Testing a local energy checked on a grid for a well between two plateaus

(a) A particle on the line has H = −d²/dx² + V with V = 8 tanh⁴x + tanh x (ħ²/2m = 1). E₀ is its lowest energy. Put t = tanh x ∈ (−1, 1), so that t′ = 1 − t² and V = 8t⁴ + t, which tends to 7 on the left and 9 on the right. Let C be the least value of Hξ/ξ at t = −1/2, 0 and 1/2, where ξ > 0 has −ξ′/ξ = 11t³ + 2t. Prove or refute the claim E₀ ≥ C.
(b) A particle on the line has H = −d²/dx² + V with V = 12 tanh⁴x + tanh x (ħ²/2m = 1). Put t = tanh x ∈ (−1, 1), so that t′ = 1 − t² and V = 12t⁴ + t, which tends to 11 on the left and 13 on the right. Let C be the least value of Hξ/ξ at t = −1/2, 0 and 1/2, where ξ > 0 has −ξ′/ξ = 19t³/2 + 17t/8. The rest is as in (a).

Bounds are rounded outwards (lower ones down, upper ones up). Gaps and percentages come from the rounded numbers as printed.

(a) The local energy is 8t⁴ + t + (−33t⁴ + 31t² + 2) − (121t⁶ + 44t⁴ + 4t²) = −121t⁶ − 69t⁴ + 27t² + t + 2, with the values
  t = −1/2: −121/64 − 69/16 + 27/4 − 1/2 + 2 = 131/64
  t = 0: 2
  t = 1/2: −121/64 − 69/16 + 27/4 + 1/2 + 2 = 195/64
so C = 2. But as t → −1 it tends to −121 − 69 + 27 − 1 + 2 = −162, which is lower, so Barta's inequality with ξ does not give C.

Take ψ = φ = e^(−x/4) sech²x, so that ψ′/φ = −2t − 1/4. Averaging over the normalized φ², (n + 4)⟨tⁿ⁺¹⟩ = n⟨tⁿ⁻¹⟩ − (1/2)⟨tⁿ⟩, so ⟨t⟩ = −1/8, ⟨t²⟩ = 17/80 and ⟨t⁴⟩ = 61/640. Then
  kinetic = ⟨4t² + t + 1/16⟩ = 17/20 − 1/8 + 1/16 = 63/80
  potential = ⟨8t⁴ + t⟩ = 61/80 − 1/8 = 51/80
and E₀ ≤ 63/80 + 51/80 = 57/40 = 1.425. That is less than C, so the claim is false.

A valid lower bound. For real W(x), integrating ‖ψ′ + Wψ‖² by parts gives H = A†A + U, with A = d/dx + W and U = V + W′ − W². As A†A ≥ 0, E₀ ≥ inf U, and a number lies under U if the difference can be written with no negative term. With W = kt³ + bt + a, U = −k²t⁶ + (−2bk − 3k + 8)t⁴ − 2akt³ + (−b² − b + 3k)t² + (1 − 2ab)t + b − a², and inf U is largest near a = 0.288, b = 1.50 and k = 0.988. For W = t³ + 37t/25 + 7/25,
  W′ = −3t⁴ + 38t²/25 + 37/25 and W² = t⁶ + 74t⁴/25 + 14t³/25 + 1369t²/625 + 518t/625 + 49/625
  U = −t⁶ + 51t⁴/25 − 14t³/25 − 419t²/625 + 107t/625 + 876/625
  U − 261/200 = (t + 2/5)²[(t − 3/5)²[(1 − t)(t + 7/5) + 1/25] + (713/8375 − 8t/125)] + (1058/41875)(t − 17/460)² ≥ 0
so E₀ ≥ 261/200 = 1.305.

So 1.305 ≤ E₀ ≤ 1.425, a gap of 7.3% of the zero-point energy (1.65). Numerically (uncertified) E₀ ≈ 1.4091. On the same scale the lower bound misses it by 6.3%, and the upper by 0.96%. C = 2 lies above the numerical E₀ by 36% of that scale.

(b) The local energy is 12t⁴ + t + (−57t⁴/2 + 211t²/8 + 17/8) − (361t⁶/4 + 323t⁴/8 + 289t²/64) = −361t⁶/4 − 455t⁴/8 + 1399t²/64 + t + 17/8, with the values
  t = −1/2: −361/256 − 455/128 + 1399/256 − 1/2 + 17/8 = 17/8
  t = 0: 17/8
  t = 1/2: −361/256 − 455/128 + 1399/256 + 1/2 + 17/8 = 25/8
so C = 17/8 = 2.125. But as t → −1 it tends to −361/4 − 455/8 + 1399/64 − 1 + 17/8 = −7945/64, which is lower, so Barta's inequality with ξ does not give C.

Take ψ = φ = e^(−x/4) (sech x)^(5/2), so that ψ′/φ = −5t/2 − 1/4. Averaging over the normalized φ², (n + 5)⟨tⁿ⁺¹⟩ = n⟨tⁿ⁻¹⟩ − (1/2)⟨tⁿ⟩, so ⟨t⟩ = −1/10, ⟨t²⟩ = 7/40 and ⟨t⁴⟩ = 611/8960. Then
  kinetic = ⟨25t²/4 + 5t/4 + 1/16⟩ = 35/32 − 1/8 + 1/16 = 33/32
  potential = ⟨12t⁴ + t⟩ = 1833/2240 − 1/10 = 1609/2240
and E₀ ≤ 33/32 + 1609/2240 = 3919/2240 < 1.750. That is less than C, so the claim is false.

A valid lower bound. With W = kt³ + bt + a, U = −k²t⁶ + (−2bk − 3k + 12)t⁴ − 2akt³ + (−b² − b + 3k)t² + (1 − 2ab)t + b − a², and inf U is largest near a = 0.245, b = 1.79 and k = 1.34. For W = 4t³/3 + 53t/30 + 1/4,
  W′ = −4t⁴ + 67t²/30 + 53/30 and W² = 16t⁶/9 + 212t⁴/45 + 2t³/3 + 2809t²/900 + 53t/60 + 1/16
  U = −16t⁶/9 + 148t⁴/45 − 2t³/3 − 799t²/900 + 7t/60 + 409/240
  U − 81/50 = (t − 1/2)²[(t + 7/20)²[(1 − t)(16t/9 + 104/45) + 53/225] + (2t/125 + 541/30000)] + (2/75)(t + 1/4)² ≥ 0
so E₀ ≥ 81/50 = 1.62.

So 1.620 ≤ E₀ ≤ 1.750, a gap of 6.7% of the zero-point energy (1.93). Numerically (uncertified) E₀ ≈ 1.7267. On the same scale the lower bound misses it by 5.5%, and the upper by 1.2%. C = 2.125 lies above the numerical E₀ by 21% of that scale.